Two qubits with antisymmetric exchange, and one mode with bond coupling

With Pauli matrices X, Y, Z and an untruncated oscillator a, in units of a's quantum,
H = 1.5(Z₁ + Z₂) + 0.25(X₁Z₂ − Z₁X₂) + a†a + 0.5(X₁Z₂ − Z₁X₂)(a + a†).
Bound the ground energy E from below, by sums of squares and by constraints on the ground state's moments.

Bounds are rounded outwards (lower ones down, upper ones up). Gaps and percentages come from the printed numbers.

H is real. A Ritz state with up to 10 quanta gives E ≤ −3.23000685, which is S ≈ 0.189 below the uncoupled level at −3.041. Dropping the square A†A with A = 0.5(X₁Z₂ − Z₁X₂) + a leaves −0.5 + 1.5(Z₁ + Z₂) + 0.25(X₁Z₂ − Z₁X₂) + 0.5Y₁Y₂, so E ≥ −3.5978, a gap of 1.9 S.

Any other squares A†A may be dropped too, if what remains acts on the qubits alone. Letting A combine a, a† and qubit operators of the same symmetry gives −3.2360, closing 98% of that gap. Further terms in A, the best pair first, with the runners-up in brackets:
Y₁Y₂a and Y₁Y₂a†: −3.23064, 99.8% closed (in their place, the pair with Z₁a would reach about −3.23186 and that with Z₂a −3.23186).

Pruned and rounded, such a certificate is H = R + Σ Qᵢⱼvᵢ†vⱼ, with Q positive semidefinite and given by its lower triangle:
v = (Z₁, X₁Z₂, iY₁Z₂, Z₁X₂, iZ₁Y₂, a, a†),
Q = [0.08; −0.098, 0.375; 0.136, −0.349, 0.363; 0.122, −0.403, 0.389, 0.44; −0.132, 0.34, −0.353, −0.379, 0.345; 0.083, 0.347, −0.179, −0.322, 0.174, 0.901; −0.083, 0.153, −0.179, −0.178, 0.174, 0, 0.099].
Expanding reproduces H's terms with oscillators, here up to adjoints:
X₁Z₂a: 0.347 + 0.153 = 0.5
Z₁X₂a: −0.322 − 0.178 = −0.5
a†a: 0.901 + 0.099 = 1
Z₁a: 0.083 − 0.083 = 0
iY₁Z₂a: 0.179 − 0.179 = 0
iZ₁Y₂a: −0.174 + 0.174 = 0
What remains is R = −1.702 + 0.802Z₁ − 0.244X₂ + 0.742Z₂ + 0.706X₁X₂ − 0.022X₁Z₂ + 0.806Y₁Y₂ − 0.25Z₁X₂, whose lowest eigenvalue gives E ≥ −3.251. This short version closes 94% of the first gap.

Allowing every A that is linear in the oscillator is the same as minimizing ⟨H⟩ over moments of degree 2 with all ⟨A†A⟩ ≥ 0, and gives −3.230021. An eigenstate also has ⟨[H, O]⟩ = 0.
A ground state has ⟨O†[H, O]⟩ ≥ 0 as well, since O cannot lower its energy. One case limits the fourth moment:
O = a²: ⟨X₁Z₂a†²a − Z₁X₂a†²a + 2a†²a²⟩ ≤ 0.

In the table O runs over the products whose commutator fits the degree, and ⟨Oᵢ†[H, Oⱼ]⟩ is a positive matrix. A row keeps the bound from a subset of its constraints if that came out higher.
constraints | moments | lower bound | gap/S | time
degree 2: squares | 51 | −3.230021 | 7.5e-5 | 20 ms
and [H, O] | 51 | −3.2300107 | 2.0e-5 | 20 ms
and O†[H, O] | 51 | −3.2300107* | 2.0e-5 | 50 ms
degree 4: squares alone | 125 | −3.230021 | 7.5e-5 | 40 ms
and O†[H, O] for O = a² | 125 | −3.2300106 | 2.0e-5 | 50 ms
and [H, O] | 125 | −3.2300082 | 7.1e-6 | 60 ms
and O†[H, O] | 125 | −3.23000687* | 1.1e-7 | 0.2 s
*Proved, but the solver was too inaccurate to tell whether these constraints give more.
Squares of degree 4 alone gain nothing, as their quartic terms cannot cancel. The solver's residuals are bounded with the ground state's ‖aᵏψ‖ ≤ 1, which follows from taking those powers for O. Maximizing ⟨H⟩ under the last row's constraints gives E ≤ −3.2300068 with no trial state.

With ⟨H⟩ held below the Ritz bound, the sixth row encloses these moments of the equal mixture of ground states:
moment | first row's optimum (uncertified) | proved
⟨Z₁⟩ | −0.911 | [−0.9113, −0.9112]
⟨Z₂⟩ | −0.911 | [−0.9113, −0.9112]
⟨X₁Z₂⟩ | −0.313 | [−0.3128, −0.3127]
⟨Z₁X₂⟩ | 0.313 | [0.3127, 0.3128]
⟨X₁Z₂a⟩ | −0.247 | [−0.2473, −0.2472]
⟨Z₁X₂a⟩ | 0.247 | [0.2472, 0.2473]
⟨a²⟩ | 0.247 | [0.2472, 0.2473]
⟨a†a⟩ | 0.155 | [0.1546, 0.1547]